17 free fermions in a floor plan of eight rectangles

· A B ·
· C D ·
E F G H

The lettered columns are 3, 2, 2 and 3 wide, and the rows, from the top, 1, 1 and 2 high. Spinless fermions fill the lowest 17 levels λₙ of the continuum −∇² in their union, which has hard walls. Bound each level and the total energy. Is Weyl's two-term formula a bound?

Bounds are rounded outwards (lower ones down, upper ones up). Gaps and percentages come from the printed numbers.

With area 28, the Li–Yau bound on the sum is 2π×17²/28 ≥ 64.85. Cutting the region into rectangles, and freeing each side that isn't entirely wall, lowers every level. A rectangle's levels are π² times the sum of (half-waves/length)² along x and y:

piece | size | hard on | levels/π²
ABCDFG | 4×4 | bottom, top | 0 + (1/4)² = 1/16; (1/4)² + (1/4)² = 1/8; 0 + (1/2)² = 1/4; (1/4)² + (1/2)² = 5/16; (1/2)² + (1/4)² = 5/16; (1/2)² + (1/2)² = 1/2; 0 + (3/4)² = 9/16; (1/4)² + (3/4)² = 5/8; (3/4)² + (1/4)² = 5/8; (1/2)² + (3/4)² = 13/16; (3/4)² + (1/2)² = 13/16; too high: 0 + 1 = 1
E | 3×2 | left, bottom, top | (1/6)² + (1/2)² = 5/18; (1/2)² + (1/2)² = 1/2; (5/6)² + (1/2)² = 17/18; too high: (1/6)² + 1 = 37/36
H | 3×2 | right, bottom, top | (1/6)² + (1/2)² = 5/18; (1/2)² + (1/2)² = 1/2; (5/6)² + (1/2)² = 17/18; too high: (1/6)² + 1 = 37/36

Hard partitions raise every level:

piece | size | levels/π²
ABCDFG | 4×4 | (1/4)² + (1/4)² = 1/8; (1/4)² + (1/2)² = 5/16; (1/2)² + (1/4)² = 5/16; (1/2)² + (1/2)² = 1/2; (1/4)² + (3/4)² = 5/8; (3/4)² + (1/4)² = 5/8; (1/2)² + (3/4)² = 13/16; (3/4)² + (1/2)² = 13/16; (1/4)² + 1 = 17/16; 1 + (1/4)² = 17/16; (3/4)² + (3/4)² = 9/8; too high: (1/2)² + 1 = 5/4
E, H | 3×2 | (1/3)² + (1/2)² = 13/36; (2/3)² + (1/2)² = 25/36; (1/3)² + 1 = 10/9; too high: 1 + (1/2)² = 5/4

Crouzeix–Raviart levels μₙ on triangles of diameter at most h give 1/λₙ ≤ 1/μₙ + (0.1893h)² (Liu). This proves λ₂₀ ≥ 11.5, which lets the Lehmann–Goerisch method turn 19 piecewise polynomial Ritz functions into lower bounds. Level by level, there are four lower bounds and two upper ones:

n | ≥ cut | ≥ enclosing 10×4 box | ≥ Liu | ≥ Lehmann | ≤ Ritz | ≤ partitioned
1 | 0.61 | 0.71 | 1.11 | 1.12487 | 1.12488 | 1.24
2 | 1.23 | 1.01 | 2.34 | 2.36768 | 2.36770 | 3.09
3 | 2.46 | 1.50 | 2.70 | 2.72423 | 2.72425 | 3.09
4 | 2.74 | 2.19 | 3.26 | 3.28716 | 3.28717 | 3.57
5 | 2.74 | 2.56 | 3.34 | 3.36519 | 3.36520 | 3.57
6 | 3.08 | 2.86 | 4.35 | 4.38861 | 4.38862 | 4.94
7 | 3.08 | 3.08 | 4.53 | 4.58317 | 4.58319 | 6.17
8 | 4.93 | 3.35 | 5.75 | 5.81672 | 5.81674 | 6.17
9 | 4.93 | 4.04 | 5.99 | 6.07066 | 6.07069 | 6.86
10 | 4.93 | 4.16 | 6.33 | 6.40823 | 6.40826 | 6.86
11 | 5.55 | 4.93 | 7.47 | 7.56552 | 7.56563 | 8.02
12 | 6.16 | 5.45 | 7.58 | 7.68857 | 7.68865 | 8.02
13 | 6.16 | 5.65 | 8.30 | 8.45804 | 8.45830 | 10.49
14 | 8.01 | 5.94 | 9.48 | 9.65629 | 9.65675 | 10.49
15 | 8.01 | 6.02 | 9.99 | 10.19492 | 10.19590 | 10.97
16 | 9.32 | 6.43 | 10.11 | 10.30217 | 10.30283 | 10.97
17 | 9.32 | 6.93 | 10.42 | 10.62275 | 10.62404 | 11.11

Below, bracketing sums the cut and partitioned columns, and the finer Liu row and the last row sum theirs. The other rows are separate runs. Rows with a polynomial degree use Lehmann–Goerisch and Ritz, on meshes that are plain or graded towards the re-entrant corners. Liu's totals are compared with the last upper bound.

method | size | total ≥ | total ≤ | gap/upper | time
bracketing | 3 and 3 pieces | 83 | 116 | 28% | –
Liu, h = 0.75 | 408 edges | 85.72 | – | 18% | 40 ms
Liu, h = 0.19 | 6816 edges | 103.0 | – | 1.6% | 0.9 s
degree 2 | 121 functions | no bound, as Ritz value 19 is 12.43 | 109.4 | – | 9 ms
degree 3 | 289 functions | 100.2 | 105.1 | 4.7% | 40 ms
degree 3, graded | 493 functions | 101.5 | 105.0 | 3.3% | 50 ms
degree 5, graded | 2001 functions | 104.6247 | 104.6288 | 0.0039% | 0.2 s

With perimeter 28, Weyl's (28λ − 28√λ)/(4π) = n − 1/2 gives 1.41, 2.13, 2.79, 3.42, 4.03, 4.62, 5.20, 5.77, 6.33, 6.89, 7.44, 7.99, 8.53, 9.07, 9.61, 10.1, 10.7. It is over 0.6% too high for n = 1, 3, 4, 5, 6, 7, 9, 10, 12, 13 and 17 and over 0.6% too low for n = 2, 8, 11, 14, 15 and 16, so it bounds the levels from neither side. Its total is 106.